Low levels of a potential that changes its power, bounded by tangent power laws

In the continuum in three dimensions, H = −∇² + V(r) (ħ = 1, mass ½), with V(r) = 4(1 + r²)^(1/4). A level (n,ℓ) has n radial nodes and angular momentum ℓ. Bound (0,0), (0,1), (0,3), (2,0), (1,2), (0,4), (2,1), (1,3) and (3,0), with errors relative to each level's kinetic energy.

Bounds are rounded outwards (lower ones down, upper ones up). Errors and gaps come from the printed numbers.

Here V′ = 2r/(1 + r²)^(3/4) is positive, and V″ = −(r² − 2)/(1 + r²)^(7/4). If V is a convex function of h(r), each tangent c + a h lies below V and bounds every level from below, by min–max. Concavity gives upper bounds. Any contact radius t is valid. The tables round the best t, and give the tangent's a and c, the level in the potential a h, and the bound that results. Errors are measured from the middle of the node count's intervals, in the last table.

For h = −1/r, rV″ + 2V′ = 3r(2 + r²)/(1 + r²)^(7/4) is positive, so V is convex in h. Then a = 2t³/(1 + t²)^(3/4) and c = 2(2 + 3t²)/(1 + t²)^(3/4). The Coulomb levels give E ≥ c − 0.25a²/N², with N = n + ℓ + 1. This is best where t³V′ = 2t⁴/(1 + t²)^(3/4) equals 2N².
level | N | t | a | c | level of a h | lower | error
(0,0) | 1 | 1.18 | 1.7082 | 6.4224 | −0.7295 | 5.692 | 60%
(0,1) | 2 | 1.88 | 4.277 | 8.112 | −1.143 | 6.96 | 32%
(0,3) | 4 | 3.1 | 10.135 | 10.489 | −1.605 | 8.88 | 15%
(2,0) | 3 | 2.5 | 7.073 | 9.393 | −1.390 | 8.00 | 87%
(1,2) | 4 | 3.1 | 10.135 | 10.489 | −1.605 | 8.88 | 43%
(0,4) | 5 | 3.7 | 13.50 | 11.480 | −1.823 | 9.65 | 12%
(2,1) | 4 | 3.1 | 10.135 | 10.489 | −1.605 | 8.88 | 68%
(1,3) | 5 | 3.7 | 13.50 | 11.480 | −1.823 | 9.65 | 35%
(3,0) | 4 | 3.1 | 10.135 | 10.489 | −1.605 | 8.88 | 90%

For h = r², rV″ − V′ = −3r³/(1 + r²)^(7/4) is negative, so V is concave in h. Then a = 1/(1 + t²)^(3/4) and c = (4 + 3t²)/(1 + t²)^(3/4). The oscillator gives E ≤ c + M√a, with M = 4n + 2ℓ + 3. This is best where t³V′ = 2t⁴/(1 + t²)^(3/4) equals 0.5M².
level | M | t | a | c | level of a h | upper | error
(0,0) | 3 | 1.54 | 0.40190 | 4.4671 | 1.9019 | 6.369 | 18%
(0,1) | 5 | 2.2 | 0.2662 | 4.930 | 2.580 | 7.51 | 13%
(0,3) | 9 | 3.4 | 0.14988 | 5.798 | 3.484 | 9.29 | 9.0%
(2,0) | 11 | 4 | 0.11944 | 6.211 | 3.802 | 10.02 | 29%
(1,2) | 11 | 4 | 0.11944 | 6.211 | 3.802 | 10.02 | 21%
(0,4) | 11 | 4 | 0.11944 | 6.211 | 3.802 | 10.02 | 7.5%
(2,1) | 13 | 4.5 | 0.10104 | 6.542 | 4.132 | 10.68 | 27%
(1,3) | 13 | 4.5 | 0.10104 | 6.542 | 4.132 | 10.68 | 18%
(3,0) | 15 | 5.1 | 0.08440 | 6.924 | 4.358 | 11.29 | 31%

For h = √r, rV″ + V′/2 = 3r/(1 + r²)^(7/4) is positive, so V is convex in h. Then a = 4t^(3/2)/(1 + t²)^(3/4) and c = 4/(1 + t²)^(3/4). By scaling, E ≥ c + ε a^(4/5), where ε is a node-count bound for −∇² + √r.
level | ε | t | a | c | level of a h | lower | error
(0,0) | 1.8333 | 1.4 | 2.9362 | 1.7725 | 4.3397 | 6.112 | 12%
(0,1) | 2.3004 | 2.1 | 3.43156 | 1.1276 | 6.1687 | 7.296 | 4.1%
(0,3) | 2.9544 | 3.3 | 3.74494 | 0.6247 | 8.4962 | 9.120 | 1.1%
(2,0) | 3.0511 | 3.5 | 3.77138 | 0.5760 | 8.8238 | 9.39 | 7.4%
(1,2) | 3.1203 | 3.7 | 3.7940 | 0.5331 | 9.0672 | 9.600 | 2.8%
(0,4) | 3.2123 | 3.9 | 3.81346 | 0.49513 | 9.37285 | 9.867 | 0.66%
(2,1) | 3.2858 | 4 | 3.8222 | 0.4778 | 9.6049 | 10.082 | 4.3%
(1,3) | 3.3575 | 4.2 | 3.83795 | 0.4459 | 9.8468 | 10.292 | 1.8%
(3,0) | 3.4521 | 4.4 | 3.8517 | 0.417 | 10.153 | 10.57 | 5.4%

A validated node count gives the true levels. They are shown with the gap between the best bounds above, the uncertified kinetic energy and mean radius, and the local power 1 + rV″/V′ there:
level | E between | envelope gap | ⟨T⟩ | ⟨r⟩ | power
(0,0) | 6.2128 and 6.2129 | 30% | 0.866 | 1.48 | 0.97
(0,1) | 7.3465 and 7.3466 | 18% | 1.22 | 2.15 | 0.77
(0,3) | 9.1380 and 9.1381 | 10% | 1.69 | 3.36 | 0.62
(2,0) | 9.519 and 9.520 | 36% | 1.74 | 3.78 | 0.60
(1,2) | 9.6500 and 9.6501 | 23% | 1.79 | 3.84 | 0.60
(0,4) | 9.8793 and 9.8794 | 8.2% | 1.87 | 3.93 | 0.59
(2,1) | 10.1631 and 10.1632 | 32% | 1.89 | 4.32 | 0.58
(1,3) | 10.3263 and 10.3264 | 20% | 1.95 | 4.39 | 0.57
(3,0) | 10.678 and 10.679 | 36% | 2.00 | 4.80 | 0.56

Of the eight steps between these levels in order of energy, the envelopes prove (0,0) < (0,1), (0,1) < (0,3), (0,3) < (2,0) and (0,4) < (2,1). Convexity in −1/r itself (Baumgartner–Grosse–Martin) puts (1,2) above (0,3), (2,1) above (1,2), (1,3) above (0,4) and (3,0) above (2,1), in fact by 0.51, 0.51, 0.45 and 0.52. Concavity in r² puts (2,0) below (1,2), (1,2) below (0,4) and (2,1) below (1,3), in fact by 0.13, 0.23 and 0.16.